Casimir bounds for Cr₉V₃ as a 12-site fragment of the triangular lattice

Sites 1, 2, 4, 5, 6, 8, 10, 11, 12 are Cr³⁺ (s = 3/2); sites 3, 7, 9 are V⁴⁺ (s = 1/2). H = Σ J Sᵢ·Sⱼ over 19 bonds (model values, cm⁻¹):
J = 120 on 3–7, 7–9
J = 30 on 1–3, 2–3, 3–4, 3–6, 4–7, 6–7, 6–9, 7–10, 8–9, 9–10, 9–12
J = 8 on 1–4, 2–6, 4–5, 6–8, 10–11, 10–12
Bound E₀, the lowest of its 2,097,152 energies, by splitting H into solvable pieces.

Bounds, including those in the coupled state's steps, are rounded outwards (lower ones down, upper ones up). Gaps, the slack and its shares come from the printed numbers.

If H is a sum of pieces, E₀ is at least the sum of their lowest eigenvalues. S(A) sums the spins on the sites A, so S(A)² = Σ s(s+1) + 2Σ Sᵢ·Sⱼ. Two such spins of sizes a and b, coupled to c (written a ⊗ b → c), have S(A)·S(B) = [c(c+1) − a(a+1) − b(b+1)]/2. Images are under (1 12)(2 8)(3 9)(4 10)(5 11).

Minimizing each bond, E₀ ≥ −11×30×(1/2)×(3/2 + 1) − 6×8×(3/2)×(3/2 + 1) − 2×120×(1/2)×(1/2 + 1) = −772.5. That would need S₆·S(2,3,7,8,9) = −2×3.75 − 3×1.25 = −11.25, below its minimum −8.25.

A star is a site with some of its neighbours. A linear program shares the couplings among stars:
  30 S₃·S(1,2,4,6,7) ≥ −30×(1/2)×(13/2 + 1) = −112.5; likewise S₉·S(6,7,8,10,12)
  15 S₇·S(3,4,6,9) ≥ −15×(1/2)×(4 + 1) = −37.5; likewise S₇·S(3,6,9,10)
  15 S₇·S(3,4,9) ≥ −15×(1/2)×(5/2 + 1) = −26.25; likewise S₇·S(3,9,10)
  8 S₄·S(1,5) ≥ −8×(3/2)×(3 + 1) = −48; likewise S₁₀·S(11,12)
  8 S₆·S(2,8) ≥ −8×(3/2)×(3 + 1) = −48
  30 S₇·S(3,9) ≥ −30×(1/2)×(1 + 1) = −30
Pairs in several pieces get their full J: 2×30 + 4×15 = 120 on 3–7; 2×15 = 30 on 4–7, 6–7 (and pairs equivalent by symmetry). So E₀ ≥ −2×112.5 − 2×37.5 − 2×26.25 − 2×48 − 48 − 30 = −526.5. No weights do better: ⟨Sᵢ·Sⱼ⟩ = −0.75 on 1–3, 3–4, 3–6, 4–7, 6–7, 6–9, 7–10, 9–10, 9–12; −3.75 on 1–4, 10–12; −1 on 2–3, 8–9; −3 on 2–6, 6–8; −0.5 on 3–7, 7–9; −2.25 on 4–5, 10–11 obeys all such inequalities at this energy. But it makes S(1,3,4)² = 8.25 + 2×(−2×0.75 − 3.75) = −2.25, below its minimum 0.75.

Adding triangles:
  22 S₃·S(1,2,4,6,7) ≥ −22×(1/2)×(13/2 + 1) = −82.5; likewise S₉·S(6,7,8,10,12)
  30 S₇·S(3,4,6,9,10) ≥ −30×(1/2)×(11/2 + 1) = −97.5
  4 S(1,3,4)² ≥ 4×(1/2)×(3/2) = 3; likewise S(9,10,12)²
  4 S(2,3,6)² ≥ 4×(1/2)×(3/2) = 3; likewise S(6,8,9)²
  68 S₇·S(3,9) ≥ −68×(1/2)×(1 + 1) = −68
  8 S₄·S₅ ≥ −8×(3/2)×(3/2 + 1) = −30; likewise S₁₀·S₁₁
Pairs in several pieces get their full J: 22 + 8 = 30 on 1–3, 2–3, 3–4, 3–6; 68 + 30 + 22 = 120 on 3–7 (and pairs equivalent by symmetry). Subtract the squares' s(s+1) terms, 16×0.75 + 32×3.75 = 132. So E₀ ≥ −2×82.5 − 97.5 + 2×3 + 2×3 − 68 − 2×30 − 132 = −510.5. Bicliques such as S(1,7)·S(3,4) gain nothing.

S(A)², S(B)² and S(A)·S(B) commute, so mixed pieces are solvable too, bonded or not:
  −4 S₁·S(2,3,6,7) + 2 S(2,3,6,7)² is least at 3/2 ⊗ 1 → 5/2: −4×1.5 + 2×2 = −2 [2 images]
  26 S₃·S(1,2,6,7) + 2 S(1,2,6,7)² is least at 1/2 ⊗ 3 → 5/2: 26×(−2) + 2×12 = −28 [2 images]
  8 S(3,4)·S(1,5,7) + 6.5 S(3,4)² is least at 2 ⊗ 7/2 → 3/2: 8×(−9) + 6.5×6 = −33 [2 images]
  5 S₇·S(3,4,6,9) ≥ −5×(1/2)×(4 + 1) = −12.5; likewise S₇·S(3,6,9,10)
  17 S(3,7)·S(4,9) + 25.5 S(3,7)² is least at 1 ⊗ 2 → 1: 17×(−3) + 25.5×2 = 0 [2 images]
  4 S₇·S(3,6,9) ≥ −4×(1/2)×(5/2 + 1) = −7
  −8 S₂·S₇ ≥ −8×(3/2)×(1/2) = −6; likewise S₇·S₈
  −8 S₃·S₅ ≥ −8×(1/2)×(3/2) = −6; likewise S₉·S₁₁
  −34 S₃·S₉ ≥ −34×(1/2)×(1/2) = −8.5
Pairs in several pieces get their full J: 4 − 4 = 0 on 1–2, 1–6, 1–7; 26 + 8 − 4 = 30 on 1–3; 26 + 4 = 30 on 2–3, 3–6; 2×4 = 8 on 2–6; 2×4 − 8 = 0 on 2–7; 17 + 13 = 30 on 3–4; 8 − 8 = 0 on 3–5; 51 + 26 + 17 + 8 + 2×5 + 2×4 = 120 on 3–7; 2×17 − 34 = 0 on 3–9; 17 + 8 + 5 = 30 on 4–7; 2×5 + 5×4 = 30 on 6–7 (and pairs equivalent by symmetry). Subtract the squares' s(s+1) terms, 33×3.75 + 127×0.75 = 219. So E₀ ≥ −2×2 − 2×28 − 2×33 − 2×12.5 − 7 − 2×6 − 2×6 − 8.5 − 219 = −409.5.

Any state's mean energy bounds E₀ from above. A collinear state with 3, 4, 6, 9, 10 down frustrates 3–4, 3–6, 6–9, 9–10 and gives −2×30 − 7×22.5 − 6×18 + 4×22.5 = −235.5. In a coupled state Sᵢ acts as gᵢS(A) (projection theorem), with g = 1 at first. Joining A to B adds the energy K times the product S(A)·S(B), where K = Σ J gᵢgⱼ over the bonds between them:
  Align S(1,7) to 2: g = 1/4 for s = 1/2 and 3/4 for s = 3/2.
  Align S(2,8) to 3: g = 1/2.
  Align S(4,10) to 3: g = 1/2.
  Align S(5,11) to 3: g = 1/2.
  S(1,7) with S₃, 2 ⊗ 1/2 → 3/2: product (3.75 − 6 − 0.75)/2 = −1.5, K = 30×(3/4) + 120×(1/4) = 52.5, energy −78.75; g scales by (6 − 1.5)/3.75 = 6/5 and −1/5.
  S(1,3,7) with S₁₂, 3/2 ⊗ 3/2 → 3: product (12 − 3.75 − 3.75)/2 = 2.25, K = 0, energy 0; g scales by 1/2 and 1/2.
  S(1,3,7,12) with S₉, 3 ⊗ 1/2 → 5/2: product (8.75 − 12 − 0.75)/2 = −2, K = 120×(3/20) + 30×(1/2) = 33, energy −66; g scales by (12 − 2)/8.75 = 8/7 and −1/7.
  S(2,8) with S₆, 3 ⊗ 3/2 → 3/2: product (3.75 − 12 − 3.75)/2 = −6, K = 2×8×(1/2) = 8, energy −48; g scales by (12 − 6)/3.75 = 8/5 and −3/5.
  S(1,3,7,9,12) with S(5,11), 5/2 ⊗ 3 → 11/2: product (35.75 − 8.75 − 12)/2 = 7.5, K = 0, energy 0; g scales by (8.75 + 7.5)/35.75 = 5/11 and 6/11.
  S(1,3,5,7,9,11,12) with S(4,10), 11/2 ⊗ 3 → 5/2: product (8.75 − 35.75 − 12)/2 = −19.5, K = 8×(18/77)×(1/2) + 30×(−4/77)×(1/2) + 2×8×(3/11)×(1/2) + 2×30×(6/77)×(1/2) + 30×(−5/77)×(1/2) + 8×(20/77)×(1/2) = 365/77, energy < −92.43; g scales by (35.75 − 19.5)/8.75 = 13/7 and −6/7.
  S(1,3,4,5,7,9,10,11,12) with S(2,6,8), 5/2 ⊗ 3/2 → 4: product (20 − 8.75 − 3.75)/2 = 3.75, K = 30×(−52/539)×(4/5) + 30×(−3/5)×(−52/539) + 30×(−3/5)×(78/539) + 30×(−3/5)×(−65/539) + 30×(−65/539)×(4/5) = −2106/539, energy < −14.65.
So E₀ ≤ −78.75 − 66 − 48 − 92.43 − 14.65 = −299.83, with S = 4.

method | certified E₀ | relative gap to −328.85
19 bonds | ≥ −772.50 | 135%
+ 130 stars | ≥ −526.50 | 60%
+ 8 triangles | ≥ −510.50 | 55%
+ 7 bicliques | ≥ −510.50 | 55%
16 pieces as above | ≥ −409.50 | 25%
best mixed pieces found on pairs, ≤ 6 connected sites, stars or bicliques (0.6 s) | ≥ −386.27 | 17%
SDP, ⟨O†O⟩ ≥ 0 for O linear in the spins (36 moments, <0.1 s) | ≥ −536.04 | 63%
SDP, O quadratic (1066 moments, 1 s) | ≥ −337.21 | 2.5%
collinear | ≤ −235.50 | 28%
coupled | ≤ −299.83 | 8.8%
matrix-product state (80 multiplets kept, S = 4, 3 s) | ≤ −328.85 | 0

Uncertified ⟨Sᵢ·Sⱼ⟩, averaged over images, in the matrix-product state (coupled state in brackets): −0.88 (−1.06) on 1–3, −2.42 (−2.41) on 1–4, −0.76 (−0.33) on 2–3, −2.87 (−3.00) on 2–6, 0.38 (0.57) on 3–4, 0.42 (0.24) on 3–6, −0.37 (−0.34) on 3–7, −3.20 (−2.66) on 4–5, −0.59 (−0.76) on 4–7, −0.58 (−0.33) on 6–7. The last split's slack, −328.85 + 409.5 = 80.65, divides among its pieces by how far their means in that state (from unrounded correlations) exceed their minima:
piece | mean | minimum | share with images
17 S(3,7)·S(4,9) + 25.5 S(3,7)² | 11.9 | 0 | 30%
−8 S₃·S₅ | 2.0 | −6 | 20%
8 S(3,4)·S(1,5,7) + 6.5 S(3,4)² | −27.5 | −33 | 14%
−4 S₁·S(2,3,6,7) + 2 S(2,3,6,7)² | 3.0 | −2 | 12%
26 S₃·S(1,2,6,7) + 2 S(1,2,6,7)² | −24.7 | −28 | 8%
5 S₇·S(3,4,6,9) | −9.6 | −12.5 | 7%
−34 S₃·S₉ | −5.5 | −8.5 | 4%
−8 S₂·S₇ | −4.6 | −6 | 3%
4 S₇·S(3,6,9) | −5.3 | −7 | 2%